Blume–Emery–Griffiths model on the lattice of corner-sharing octahedra, with J₁, J₂, J₂′, K₁, h and D

The infinite lattice of corner-sharing octahedra consists of the integer points (x, y, z) with exactly one odd coordinate, with metric R² = x² + y² + z². Each site has a spin S = 0 or ±1, and H = Σ J SᵢSⱼ + Σ K Sᵢ²Sⱼ² + Σ D Sᵢ² − Σ h Sᵢ, counting each pair once, with couplings labelled by symmetry class.

class | R² | example | pairs per site
1 | 2 | (1,0,0) to (0,1,0) | 4
2 | 4 | (0,1,0) to (2,1,0), ends share 2 class-1 neighbours | 2
2′ | 4 | (−1,0,0) to (1,0,0), ends share 4 class-1 neighbours | 1

Bound the ground-state energy per site, E₀, for (J₁, J₂, J₂′, K₁, h, D) = (4, 2, −2, 3, 17, 14), (3, 3, −1, −2, 13, 11), (6, 6, 1, 6, 111, 4) and (5, 3, 4, 3, 20, 5).

With spatial averages M = ⟨S⟩, Q = ⟨S²⟩, C = ⟨SᵢSⱼ⟩ and X = ⟨Sᵢ²Sⱼ²⟩, the energy per site is E = 4J₁C₁ + 2J₂C₂ + J₂′C₂′ + 4K₁X₁ − hM + DQ. An inequality that holds in every state of a small cluster can be averaged over all the cluster's symmetry images. That makes it a linear constraint on these moments in any configuration, periodic or not. Below, a, b, c, … are the values on a cluster's sites, in order, and brackets give the classes of their pairs. Each step adds a constraint that the last optimum violates, and minimizes E again. The steps were picked from a wider search, with the final certificate known.

For (4, 2, −2, 3, 17, 14), E = −17M + 14Q + 16C₁ + 4C₂ − 2C₂′ + 12X₁. Term by term, E ≥ −39 at the moments (M, Q, C₁, C₂, C₂′, X₁) = (1, 0, −1, −1, 1, 0).
On the site a (1,0,0), the integer N = a has ⟨N⟩ = M and ⟨N²⟩ = Q, so N(N−1) ≥ 0 gives L₁ = −M + Q ≥ 0. It was −1 at the last optimum; now linear programming gives E ≥ −25 at (1, 1, −1, −1, 1, 0).
On (1,0,0), (0,1,0) [in class 1], (a+b)(a+b−1) ≥ 0 gives L₂ = −M + Q + C₁ ≥ 0. It was −1; now E ≥ −9 at (1, 1, 0, −1, 1, 0).
On (0,1,0), (2,1,0) [in class 2], (a+b)(a+b−1) ≥ 0 gives L₃ = −M + Q + C₂ ≥ 0. It was −1; now E ≥ −8 at (0, 1, −1, −1, 1, 0).
On the sites of L₂, ab + a²b² ≥ 0 in all 3² states, so L₄ = C₁ + X₁ ≥ 0. It was −1; now E ≥ −5 at (1, 1, 0, 0, 1, 0).
On the sites of L₃, −a − b + ab ≥ −1 in all 3² states, so L₅ = 1 − 2M + C₂ ≥ 0. It was −1; now E ≥ −7/2 at (1/2, 1/2, 0, 0, 1, 0).
On (−1,0,0), (1,0,0) [in class 2′], (a−b)(a−b−1) ≥ 0 gives L₆ = Q − C₂′ ≥ 0. It was −1/2; now E ≥ −5/2 at (1/2, 1/2, 0, 0, 1/2, 0).
On the equilateral triangle a (1,0,0), b (0,1,0), c (0,0,1) [all pairs in class 1], (a+b+c−1)(a+b+c−2) ≥ 0 gives L₇ = 2 − 9M + 3Q + 6C₁ ≥ 0. It was −1; now E ≥ −5/3 at (1/3, 1/3, 0, 0, 1/3, 0).
On the square a (1,0,0), b (0,1,0), c (2,1,0), d (1,2,0) [ab, ac, bd, cd in class 1; ad, bc in 2], N = a+b+c+d has ⟨N⟩ = 4M and ⟨N²⟩ = 4Q + 8C₁ + 4C₂, so (N−1)(N−2) ≥ 0 gives L₈ = 1 − 6M + 2Q + 4C₁ + 2C₂ ≥ 0. It was −1/3; now E ≥ −5/4 at (1/4, 1/4, 0, 0, 1/4, 0).
The certificate is E + 5/4 = 8L₁ + (3/2)L₃ + 11L₄ + 2L₆ + (5/4)L₈ + X₁, in which no term is negative. From above, a search of periodic cells suggests S = +1 at (2,1,0), (2,3,0), (0,0,1), (1,2,2), (3,2,2), (0,0,3); otherwise S = 0, with periods (4,0,0), (0,4,0), (0,0,4) (24-site cell). Per cell SᵢSⱼ sums to 0 over 96, 0 over 48 and 6 over 24 pairs, which matches the optimum, so E₀ = −5/4.
Relative to the ordering energy (a uniformly random configuration’s energy minus this one’s), 44/3 + 5/4 = 191/12, the gap went 237%, 149%, 49%, 42%, 24%, 14%, 7.9%, 2.6%, 0, and dropping one constraint reopens it to 4.7% (L₃), 19% (L₄), 9.4% (L₆) or 2.6% (L₈). Dropping just L₁ costs nothing. For general couplings the multipliers are J₂′ + D − 2J₂ on L₁, (4J₂ + J₂′ − h + D)/2 on L₃, 4J₁ + J₂′ − h + D on L₄, −J₂′ on L₆, (h − J₂′ − D)/4 on L₈ and 4K₁ + h − 4J₁ − J₂′ − D on X₁. Varying K₁ alone, the proof holds for K₁ ≥ 11/4.

For (3, 3, −1, −2, 13, 11), E = −13M + 11Q + 12C₁ + 6C₂ − C₂′ − 8X₁. With L₁ to L₈, E ≥ −55/4 at (−3/4, 1/4, −1, −1, 1/4, 1).
On (1,0,0), (0,1,0), (2,1,0) [ab, ac in 1; bc in 2], (a+b+c)(a+b+c−1) ≥ 0 gives L₉ = −3M + 3Q + 4C₁ + 2C₂ ≥ 0. It was −3; now E ≥ −35/4 at (1/4, 1/4, 0, 0, 1/4, 1).
On the sites of L₂, −a − b + a² + b² + ab − a²b² ≥ 0 in all 3² states, so L₁₀ = −2M + 2Q + C₁ − X₁ ≥ 0. It was −1; now E ≥ −31/4 at (3/28, 19/28, −1/7, −4/7, 19/28, 1).
On the square a (1,0,0), b (0,1,0), c (2,1,0), d (1,2,0), add these lines, whose means follow the arrows:
  −2(a + b + c + d) → −8M
  2(a² + b² + c² + d²) → 8Q
  2(ab + ac + bd + cd) → 8C₁
  2(ad + bc) → 4C₂
  −(a²b² + a²c² + b²d² + c²d²) → −4X₁
Over 3⁴ states the least sum is 0, so L₁₁ = −2M + 2Q + 2C₁ + C₂ − X₁ ≥ 0. It was −5/7; now E ≥ −9/2 at (1/2, 1, 0, 0, 1, 1).
The certificate is E + 9/2 = L₆ + (1/2)L₈ + 5L₁₁ + (1 − Q) + 3(1 − X₁). Take S = −1 at (2,1,0), (2,3,0), (0,0,1), (1,2,2), (3,2,2), (0,0,3); otherwise S = +1, with periods (4,0,0), (0,4,0), (0,0,4) (24-site cell). Per cell SᵢSⱼ sums to 0 over 96, 0 over 48 and 24 over 24 pairs, which matches the optimum, so E₀ = −9/2.
Relative to the ordering energy, 34/9 + 9/2 = 149/18, the gap went 112%, 51%, 39%, 0, and dropping one constraint reopens it to 39% (L₁₁). Dropping just L₆ or L₈ costs nothing. The simpler choice of S = −1 where 2x + z ≡ 0 mod 4; otherwise S = +1 (6-site cell) has moments (1/3, 1, −1/3, 1/3, 1, 1), so the certificate's nonzero term is L₈ = 1/3, and it lies (1/2)·(1/3) = 1/6 above the lower bound.

For (6, 6, 1, 6, 111, 4), E = −111M + 4Q + 24C₁ + 12C₂ + C₂′ + 24X₁. With L₁ to L₁₁, E ≥ −80 at (1, 1, 2/3, 1, −1, 0).
On the sites of L₂, (a+b−1)(a+b−2) ≥ 0 gives L₁₂ = 1 − 3M + Q + C₁ ≥ 0. It was −1/3; now E ≥ −72 at (1, 1, 1, 1, −1, 0).
On the sites of L₆, (a+b−1)(a+b−2) ≥ 0 gives L₁₃ = 1 − 3M + Q + C₂′ ≥ 0. It was −2; now E ≥ −70 at (1, 1, 1, 1, 1, 0).
On the sites of L₂, −a² − b² + a²b² ≥ −1 in all 3² states, so L₁₄ = 1 − 2Q + X₁ ≥ 0. It was −1; now E ≥ −51 at (2/3, 2/3, 1/3, 1/3, 1/3, 1/3).
On the sites of L₈, N = a+b+c+d has ⟨N⟩ = 4M and ⟨N²⟩ = 4Q + 8C₁ + 4C₂, so (N−2)(N−3) ≥ 0 gives L₁₅ = 3 − 10M + 2Q + 4C₁ + 2C₂ ≥ 0. It was −1/3; now E ≥ −199/4 at (3/4, 3/4, 1/2, 1/2, 1/2, 1/2).
On a (0,−1,0), b (−1,0,0), c (1,0,0), d (0,1,0), e (0,0,1) [ab, ac, ae, bd, be, cd, ce, de in 1; ad, bc in 2′], N = a+b+c+d+e has ⟨N⟩ = 5M and ⟨N²⟩ = 5Q + 16C₁ + 4C₂′, so (N−3)(N−4) ≥ 0 gives L₁₆ = 12 − 35M + 5Q + 16C₁ + 4C₂′ ≥ 0. It was −1/2; now E ≥ −397/8 at (3/4, 3/4, 1/2, 1/2, 5/8, 1/2).
On the regular octahedron a (0,0,−1), b (0,−1,0), c (−1,0,0), d (1,0,0), e (0,1,0), f (0,0,1) [ab, ac, ad, ae, bc, bd, bf, ce, cf, de, df, ef in 1; af, be, cd in 2′], N = a+b+c+d+e+f has ⟨N⟩ = 6M and ⟨N²⟩ = 6Q + 24C₁ + 6C₂′, so (N−4)(N−5) ≥ 0 gives L₁₇ = 10 − 27M + 3Q + 12C₁ + 3C₂′ ≥ 0. It was −1/8; now E ≥ −595/12 at (3/4, 3/4, 1/2, 1/2, 2/3, 1/2).
The certificate is E + 595/12 = (75/2)L₁ + (11/2)L₅ + 7L₁₂ + 24L₁₄ + (13/4)L₁₅ + (1/3)L₁₇. Take S = 0 at (0,0,−1), (2,1,0), (0,3,0), (0,0,1), (1,2,2), (3,2,2); otherwise S = +1, with periods (4,0,0), (2,4,0), (2,0,4) (24-site cell). Per cell SᵢSⱼ sums to 48 over 96, 24 over 48 and 16 over 24 pairs, which matches the optimum, so E₀ = −595/12.
Relative to the ordering energy, 40/3 + 595/12 = 755/12, the gap went 48%, 36%, 32%, 2.3%, 0.26%, 0.066%, 0, and dropping one constraint reopens it to 9.4% (L₁), 3.8% (L₅), 32% (L₁₄), 1.7% (L₁₅) or 0.066% (L₁₇). Dropping just L₁₂ costs nothing. As Q = 3/4 + (3/2)L₁ − (1/2)L₅ − L₁₂ + (1/4)L₁₅, any configuration within ε of E₀ has 3/4 − (1/7)ε ≤ Q ≤ 3/4 + (1/13)ε.

For (5, 3, 4, 3, 20, 5), E = −20M + 5Q + 20C₁ + 6C₂ + 4C₂′ + 12X₁. With L₁ to L₁₇, E ≥ −213/28 at (5/28, 15/28, −1/14, −5/14, −1, 1/14).
On the sites of L₈, N = a+b+c+d has ⟨N⟩ = 4M and ⟨N²⟩ = 4Q + 8C₁ + 4C₂, so N(N−1) ≥ 0 gives L₁₈ = −M + Q + 2C₁ + C₂ ≥ 0. It was −1/7; now E ≥ −7 at (1/4, 1/2, 0, −1/4, −3/4, 0).
On the sites of L₁₁, add:
  −2(a + b + c + d) → −8M
  ab + ac + bd + cd → 4C₁
  2(ad + bc) → 4C₂
  a²b² + a²c² + b²d² + c²d² → 4X₁
Over 3⁴ states the least sum is −2, so L₁₉ = 1 − 4M + 2C₁ + 2C₂ + 2X₁ ≥ 0. It was −1/2; now E ≥ −27/4 at (1/4, 7/12, −1/6, 0, −5/6, 1/6).
On the regular octahedron a (0,0,−1), b (0,−1,0), c (−1,0,0), d (1,0,0), e (0,1,0), f (0,0,1), add:
  −2(a + b + c + d + e + f) → −12M
  ab + ac + ad + ae + bc + bd + bf + ce + cf + de + df + ef → 12C₁
  2(af + be + cd) → 6C₂′
  a²b² + a²c² + a²d² + a²e² + b²c² + b²d² + b²f² + c²e² + c²f² + d²e² + d²f² + e²f² → 12X₁
Over 3⁶ states the least sum is −2, so L₂₀ = 1 − 6M + 6C₁ + 3C₂′ + 6X₁ ≥ 0. It was −3; now E ≥ −37/12 at (1/4, 1/4, 0, 0, 1/6, 0).
The certificate is E + 37/12 = 2L₂ + L₄ + (1/4)L₈ + (5/2)L₁₈ + (3/2)L₁₉ + (4/3)L₂₀. Take S = +1 at (0,0,−1), (2,1,0), (0,3,0), (0,0,1), (1,2,2), (3,2,2); otherwise S = 0, with periods (4,0,0), (2,4,0), (2,0,4) (24-site cell). Per cell SᵢSⱼ sums to 0 over 96, 0 over 48 and 4 over 24 pairs, which matches the optimum, so E₀ = −37/12.
Relative to the ordering energy, 26/3 + 37/12 = 47/4, the gap went 39%, 33%, 31%, 0, and dropping one constraint reopens it to 0.71% (L₄), 0.35% (L₈), 1.1% (L₁₈), 2.1% (L₁₉) or 31% (L₂₀). Dropping just L₂ costs nothing. For general couplings the multipliers are 4K₁ + 2D − 4J₁ on L₂, 4J₁ − 2J₂ − 2J₂′ − D on L₄, (8J₁ − 4J₂ − 2J₂′ − 8K₁ + h − 3D)/4 on L₈, (4J₂ + 2J₂′ − h + D)/2 on L₁₈, (2J₂ + 4K₁ + D − 4J₁)/2 on L₁₉ and J₂′/3 on L₂₀. Varying h alone, the proof holds for 19 ≤ h ≤ 25. Above 25 the structure is beaten by S = +1 where 2x + z ≡ 0 mod 4; otherwise S = 0 (6-site cell), with moments (1/3, 1/3, 0, 1/6, 1/3, 0).

The searches whose results were kept took 0.7 s.